Bose–Hubbard model on the tetragonal lattice at filling 1/2

Each site of the infinite tetragonal lattice (square layers directly above one another) holds any number of bosons, n = b†b. A site has 4 in-plane bonds and 2 interlayer bonds.
H = −Σ_in-plane K_ij − 0.1 Σ_interlayer K_ij + Σ u_i, with K_ij = b_i†b_j + h.c. and u = (3/2)n(n − 1).
Bound e, the lowest energy per site at mean density ⟨n⟩ = 1/2.

Bounds and percentage ranges are rounded outwards (lower ends down, upper ends up). Gaps and other percentages come from the printed numbers.

Anderson's bound writes H as a sum of overlapping cluster Hamiltonians h, each at least its lowest level. A chemical potential handles the density: replacing u by v = u + 3n shifts e by 1.5. Each h conserves N = Σ n, so small N can be diagonalized (levels at or near the minimum are rounded down, to certified floors). For the tail of large N, h is bounded by a sum of one-site floors, since ±K_ij ≤ n_i + n_j.
An in-plane bond has h = −K₁₂ + (5/21)(v₁ + v₂). On |1, 1⟩, |2, 0⟩ (symmetrized) it is [10/7, −2; −2, 15/7]. For N = 0…2 the lowest levels are 0, −0.2858, −0.246. For whole n the floor is (5/14)n² − (9/14)n ≥ 0.3n − 41/70 on each end, so h ≥ 0.3N − 41/35, which is at least −0.2715 from N = 3 on.
An interlayer bond has 0.1 times the h of an in-plane bond.
So e ≥ −1.5 + 2 × (−0.2858) − 0.0286 ≥ −2.101.

For the star of bonds around a site, let h be 0.55u + 1.6n at the centre, plus the mean of 0.43u + 1.52n − 2K over its 4 in-plane neighbours, plus the mean of 0.02u + 0.06n − 0.1K over its 2 interlayer neighbours. For N = 0…6 the lowest levels are 0, −0.187, −0.275, −0.3005, −0.3003, −0.284, −0.254, and none is below −0.210 from there to N = 17. For whole n the floor is 0.825n² − 1.325n ≥ 0.2n − 0.7 on the centre, 0.16125n² − 0.28125n ≥ 0.2n − 0.32 on each of 4 tips and 0.015n² − 0.035n ≥ 0.2n − 0.92 on each of 2 tips, so h ≥ 0.2N − 3.82, which is at least −0.22 from N = 18 on. The stars add up to H with u replaced by u + 3.18n, so e ≥ −1.59 − 0.3005 ≥ −1.891.

Trial states bound e from above. The best Gutzwiller product of one-site states that was found has probabilities P(0), P(1), … ≈ 0.570, 0.364, 0.062, 0.004, <0.001, … with |⟨b⟩| = 0.70. From its unrounded amplitudes, on-site energy 0.2251 and hopping −2.0376 give e ≤ −1.812. Products of clusters of 2 sites, holding 1/4 of the in-plane bonds, give −1.815. Those of 4 sites, holding 1/2 of the in-plane bonds, give −1.819.

In the table, a cluster's bonds first have equal weights within a class, each with its share of its ends. Then each u, n and bond gets its own weight. The chemical potential is optimized for every entry. Sectors up to the listed N are certified one by one, on symmetric states, which hold the lowest level by Perron–Frobenius. Gaps from the reweighted bounds to −1.819 are relative to T = 2.04, the size of the hopping energy in the cluster product.
clusters | sites | N ≤ | states in the largest sector | e ≥ (equal) | e ≥ (reweighted) | gap | seconds
bonds | 2, 2 | 24 | 13 | −2.101 | −2.101 | 14% | 0.1
4-rings | 4, 4 | 6 | 24 | −1.960 | −1.949 | 6.4% | 0.08
stars | 7 | 21 | 13152 | −1.895 | −1.891 | 3.5% | 6

Once averaged over the lattice's symmetries, a state has the same ⟨n⟩, ⟨u⟩ and ⟨K⟩ throughout each class, and reweighting exploits that. The optimum of the equally weighted stars has these uncertified averages:
part | averages | its best share of the class's u or K
α: 1 site of degree 6 | ⟨n⟩ = 0.51, ⟨u⟩ = 0.17 | 0.55
β: 4 sites of degree 1 | ⟨n⟩ = 0.50, ⟨u⟩ = 0.15 | 0.43
γ: 2 sites of degree 1 | ⟨n⟩ = 0.24, ⟨u⟩ = 0.02 | 0.02
4 in-plane bonds α–β | ⟨K⟩ = 0.99 | 1.00
2 interlayer bonds α–γ | ⟨K⟩ = 0.68 | 1.00
After reweighting, ⟨u⟩ = 0.16 on sites, ⟨K⟩ = 0.98 on in-plane bonds and ⟨K⟩ = 0.91 on interlayer bonds. Leaving the weights of n or of u unoptimized gives −1.892 or −1.891. With all weights free, also making equivalent sites agree on every P(n) up to n = 4 adds nothing visible. At the reweighted optimum (−1.891) the 7-site cluster has N = 3 and 4 with weights 0.50 and 0.50, and P(n) ≈ 0.553, 0.395, 0.050, 0.002, <0.001, … on a site of degree 6, against 0.568, 0.368, 0.060, 0.004, <0.001, … in the cluster product. Thus −1.891 ≤ e ≤ −1.819, and the Gutzwiller bound is too high by 0.34% to 3.9% of T.

With the hopping scaled by s, using reweighted 4-rings:
s | e ≥ | Gutzwiller e ≤ | its largest |⟨b⟩|
1/4 | −0.434 | −0.353 | 0.64
1/2 | −0.926 | −0.813 | 0.68
3/4 | −1.434 | −1.306 | 0.69
5/4 | −2.468 | −2.324 | 0.70
3/2 | −2.988 | −2.839 | 0.70
2 | −4.032 | −3.876 | 0.70
As e is concave in s, the true hopping energy at s = 1 is at least (−4.032 + 1.819)/1 = −2.213 and at most (−1.819 + 0.434)/0.75 < −1.846.